Ground state of a quantum tree with eight Dirichlet ends

The wires are AB, BC, CD, CF, DE, EG, EH, FI, HJ, HK, KL, AO, AO, BO, DO, FO, KO, LO, LO of length 1. On each, the Hamiltonian is −d²/dx². At an end marked O, ψ = 0. At the vertices A to L, ψ is continuous and its outgoing slopes add up to zero. Bound the lowest level λ₁.

Bounds are rounded outwards (lower ones down, upper ones up), and the tabulated energies are rounded up. Gaps come from the printed bounds.

The total length is 19, and cutting EG, FI or HJ would isolate a part from O, so rearrangement onto an interval with one free end gives λ₁ ≥ π²/1444 ≥ 0.00683.

The torsion function w solves −w″ = 1. Its vertex values, named after the vertices, obey Σ(own − neighbour's)/ℓ = Σℓ/2, summed over a vertex's wires, of lengths ℓ:

6A − 2B = 3
−2A + 6B − 2C = 3
−2B + 6C − 2D − 2F = 3
−2C + 6D − 2E = 3
−2D + 6E − 2G − 2H = 3
−2C + 6F − 2I = 3
−2E + 2G = 1
−2E + 6H − 2J − 2K = 3
−2F + 2I = 1
−2H + 2J = 1
−2H + 6K − 2L = 3
−2K + 6L = 3

So (A, B, C, D, E, F, G, H, I, J, K, L) = (178, 297, 476, 498, 781, 396, 860, 748, 475, 827, 399, 212)/158.

wire | ℓ | w, with x from the first end | maximum | ∫w | ∫w²
AB | 1 | 89/79 + 99x/79 − x²/2 | 1.880 at B | 1.586 | 2.57
BC | 1 | 297/158 + 129x/79 − x²/2 | 3.013 at C | 2.530 | 6.51
CD | 1 | 238/79 + 101x/158 − x²/2 | 3.217 at x = 101/158 | 3.166 | 10.02
CF | 1 | 238/79 − x/158 − x²/2 | 3.013 at C | 2.843 | 8.10
DE | 1 | 249/79 + 181x/79 − x²/2 | 4.943 at E | 4.131 | 17.33
EG | 1 | 781/158 + x − x²/2 | 5.443 at G | 5.276 | 27.86
EH | 1 | 781/158 + 23x/79 − x²/2 | 4.985 at x = 23/79 | 4.922 | 24.23
FI | 1 | 198/79 + x − x²/2 | 3.006 at I | 2.840 | 8.09
HJ | 1 | 374/79 + x − x²/2 | 5.234 at J | 5.068 | 25.70
HK | 1 | 374/79 − 135x/79 − x²/2 | 4.734 at H | 3.713 | 14.19
KL | 1 | 399/158 − 54x/79 − x²/2 | 2.525 at K | 2.017 | 4.19
AO | 1 | 89/79 − 99x/158 − x²/2 | 1.127 at A | 0.647 | 0.53
AO | 1 | 89/79 − 99x/158 − x²/2 | 1.127 at A | 0.647 | 0.53
BO | 1 | 297/158 − 109x/79 − x²/2 | 1.880 at B | 1.023 | 1.34
DO | 1 | 249/79 − 419x/158 − x²/2 | 3.152 at D | 1.659 | 3.58
FO | 1 | 198/79 − 317x/158 − x²/2 | 2.506 at F | 1.336 | 2.31
KO | 1 | 399/158 − 160x/79 − x²/2 | 2.525 at K | 1.346 | 2.34
LO | 1 | 106/79 − 133x/158 − x²/2 | 1.342 at L | 0.754 | 0.72
LO | 1 | 106/79 − 133x/158 − x²/2 | 1.342 at L | 0.754 | 0.72

For a positive function, the least value of −w″/w is a lower bound (Barta), so λ₁ ≥ 1/max w ≥ 0.1837. As a trial state, w gives λ₁ ≤ ∫w/∫w² ≈ 46.26/160.9, at most 0.2876.

Grounding one more vertex (ψ = 0 there) gives a lowest level of at most λ₂. The new torsion function peaks at 5.374 for A, 67/13 for B, 4.646 for C, 23/6 for D, 2.547 for E, 5.079 for F, 3.550 for G, 2.732 for H, 5.272 for I, 3.814 for J, 43/10 for K and 5.176 for L. With E grounded it has A = 87/86, B = 66/43, C = 90/43, D = 103/86, F = 88/43, G = 1/2, H = 22/13, I = 219/86, J = 57/26, K = 18/13, L = 25/26 and peaks at I, so Barta gives λ₂ ≥ 0.392.

With more digits, the energy of w is 46.2574/160.867 ≈ 0.28755, and its variance is 19/160.867 − 0.28755² ≈ 0.03542. Temple's bound is 0.28755 − 0.03542/(0.392 − 0.28755), which leaves nothing. Each further step solves −v″ = w and replaces w by v. The table gives its energy and variance, and Temple's bound both with λ₂ ≥ 0.392 and with λ₂ ≥ 0.564, which an exact count of levels proves.

step | upper | variance | lower, with 0.392 | with 0.564 | smaller gap/upper | time so far
1 | 0.2876 | 0.03542 | no bound | 0.1594 | 45% | <1 ms
2 | 0.2609 | 0.00162 | 0.2485 | 0.2555 | 2.1% | 3 ms
3 | 0.257594 | 0.0002434 | 0.25578 | 0.25679 | 0.31% | 5 ms
4 | 0.257001 | 4.7×10⁻⁵ | 0.25665 | 0.25684 | 0.063% | 9 ms